Error bounds on the electric field gradient at O in ozone

Ozone, O₃, lies in the yz plane, with z pointing from O along the bisector of its two equal bonds. It has O–O′ = 1.25 Å and ∠O′OO′ = 118°. Ĥ is the Coulomb Hamiltonian of 16 electrons (8 more are frozen) in 11 orbitals: 2b₂² 4a₁² 5a₁² 3b₂² 1b₁² 4b₂² 6a₁² 1a₂² of Hartree–Fock (RHF) in cc-pVDZ, and the 3 virtual combinations closest to the STO-3G space. Its rounded integrals define a finite-basis problem, not the continuum one. Energies are in mEh, with totals counted from E(RHF) = −224.273 Eh. The Fock levels are 2b₂ −1450 (73% on O′), 4a₁ −1084 (61% on O′), 5a₁ −840 (52% on O′), 3b₂ −802 (73% on O′), 1b₁ −795 (61% on O), 4b₂ −559 (99% on O′), 6a₁ −542 (81% on O′), 1a₂ −483 (100% on O′), 2b₁ 5 (61% on O′), 7a₁ 425 (64% on O′) and 5b₂ 531 (55% on O′). Percentages are uncertified weights of orbitals on sets of like atoms and, below, of vectors in excitations i → a of the RHF determinant (only the largest are listed).

ψ is the lowest of 2351 ¹A₁ states (in C₂v), and A is the electric field gradient at O, Σq(3x² − r²)/r⁵ over all other charges q, about that nucleus (in a.u.). Operators are projected on these states. Enclose ⟨A⟩ in ψ from the means E, a and standard deviations σ, Δ of Ĥ, A in trial states φ: configuration interaction truncated by excitation rank. A sharp floor under the second level may be used. Bounds are rounded outwards. Widths are taken from the printed bounds; other table entries, intermediate steps and diagnostics use unrounded values.

As an exception, ratios quoted in the text come from the printed numbers. Bounds on sin θ are rounded up, and the worst-case cos θ down.

The one-electron matrix of A has the rounded eigenvalues −4.2, −0.04, 0.03 (×2), 0.04, 0.05, 0.06, 0.07, 0.14, 2.37, 2.9, and the nuclei and frozen electrons add −0.61. Filling the unrounded ones from either end with 8 pairs gives A₋ = −8.6 ≤ A ≤ A₊ = 10.8. Shell by shell, RHF gives −0.607 (nuclei and frozen electrons) + 2×0.475 (2b₂) + 2×0.186 (4a₁) + 2×0.994 (5a₁) + 2×0.749 (3b₂) − 2×2.033 (1b₁) + 2×0.098 (4b₂) + 2×0.476 (6a₁) + 2×0.034 (1a₂) ≈ 1.35. The determinant's Δ² = 2×2.12² (1b₁ → 2b₁) + 2×1.08² (3b₂ → 5b₂) + 2×0.863² (5a₁ → 7a₁) + 2×0.778² (2b₂ → 5b₂) + 2×0.586² (6a₁ → 7a₁) + 2×0.418² (4a₁ → 7a₁) + … ≈ 3.89², and its σ² = 579² is 13% 3b₂ 1b₁ → 2b₁ 5b₂, 9.8% 1a₂² → 2b₁² and 7.4% 5a₁ 1b₁ → 2b₁ 7a₁. The second ¹A₁ level (57% 6a₁² → 2b₁²), rounded down, is β = 15. A verified Cholesky factorization of Ĥ − β plus a rank-one term proves that only ψ lies below it (this step needs the whole matrix, and is not timed below).

Write ψ = φ cos θ + χ sin θ, with χ ⊥ φ. Any admixture of levels above β adds to the spread of φ's energy, so (Temple, Eckart) tan θ ≤ σ/(β − E), which for CISDT is 173.8/(15 + 194.5): at worst, sin θ = 0.639 and cos θ = 0.7692. If B ⪰ 0 has mean b in φ, Cauchy–Schwarz gives ⟨B⟩ ≥ ⟨ψ|B|φ⟩²/b ≥ (b cos θ − Δ sin θ)²/b for a positive bracket (Weinhold). Here a = 0.22 and Δ = 4.031. For B = A + 8.6 the bracket is 8.82×0.7692 − 4.031×0.639 = 4.21, so ⟨A⟩ ≥ −8.6 + 4.21²/8.82 ≈ −6.6. For B = 10.8 − A the bracket is 10.58×0.7692 − 4.031×0.639 = 5.56, so ⟨A⟩ ≤ 10.8 − 5.56²/10.58 ≈ 7.9.

The same steps for each trial state, with the milliseconds taken to find it, give:
φ | dimension | ms | E | σ | a | Δ | sin θ ≤ | lower | upper
RHF | 1 | <0.1 | 0.0 | 579 | 1.35 | 3.89 | 1.00 | A₋ | A₊
CISD | 94 | 1 | −181.1 | 238 | 0.48 | 3.98 | 0.773 | −7.9 | 9.7
CISDT | 445 | 13 | −194.5 | 174 | 0.22 | 4.03 | 0.639 | −6.6 | 7.9
CISDTQ | 1269 | 300 | −205.0 | 55.9 | 0.13 | 4.03 | 0.247 | −2.3 | 2.7
CISDTQ5 | 2031 | 1500 | −205.8 | 18.8 | 0.11 | 4.03 | 0.0847 | −0.7 | 0.9

The RHF value, 1.35, is first excluded by CISDTQ5, and that proves that correlation in this space lowers ⟨A⟩ by 0.4 to 2.1 a.u. The sign of ⟨A⟩ is left open. The width at CISDTQ5 is 129% of 1.24, the distance from RHF's 1.35 to the uncertified true 0.11.

Diagonalization (uncertified) gives E₀ = −205.91 and ⟨A⟩ = 0.113, and locates the slack. For some of the trial states, the table compares the bound on sin θ that an exact E₀ would allow with the true value, and then shows what the error χ is made of and how much it changes ⟨A⟩:
φ | E − E₀ | Eckart's √((E − E₀)/(β − E₀)) | true sin θ | χ | unsigned cosine of χ and (A − a)φ | linear term, sin 2θ ⟨χ, Aφ⟩ | ⟨A⟩ − a
CISDT | 11 | 0.23 | 0.074 | 82% quadruples | 0.16 | −0.097 | −0.11
CISDTQ | 0.88 | 0.064 | 0.017 | 82% 5-fold excitations | 0.11 | −0.016 | −0.016
CISDTQ5 | 0.083 | 0.020 | 0.0046 | 97% 6-fold excitations | 0.0095 | −0.00035 | −0.00036

At CISDTQ, the bound on sin θ is 15 times the truth: it allows for an error only 221 above E₀, while the root-mean-square excitation is 3260. For CISDTQ, (A − a)φ is 81% singles and χ mainly 5-fold excitations, and taking the two as parallel overstates the linear term 9.1-fold.

With CISDTQ5's sin θ ≤ 0.0847, other observables are bounded too:
observable | range | RHF | a | Δ | lower | upper
electron repulsion, Σ1/r_ij over pairs of the 16 active electrons (in Eh) | [52, 65] | 53.57 | 53.46 | 0.831 | 53.31 | 53.69
quadrupole moment Θ_xx, ½Σq(3x² − r²) over all charges q, about the centre of nuclear charge (in ea₀²) | [−10, 8] | 1.52 | 1.41 | 2.10 | 0.97 | 1.81

Varying O–O′, with new orbitals, CISDTQ5 gives:
O–O′ | β − E | σ | sin θ ≤ | range | a | Δ | lower | upper
1.10 Å | 332 | 9.59 | 0.0290 | [−9.3, 11.8] | 0.69 | 4.33 | 0.43 | 0.96
1.25 Å | 221 | 18.8 | 0.0847 | [−8.6, 10.8] | 0.1 | 4.03 | −0.7 | 0.9
1.50 Å | 111 | 34.1 | 0.293 | [−8.1, 9.3] | −1.0 | 3.61 | −3.6 | 1.8
1.70 Å | 61 | 26.4 | 0.401 | [−8.7, 8.5] | −2.3 | 3.44 | −5.6 | 1.8
2.00 Å | 13 | 13.6 | 0.732 | [−9.2, 7.9] | −2.1 | 3.35 | −8.4 | 6.0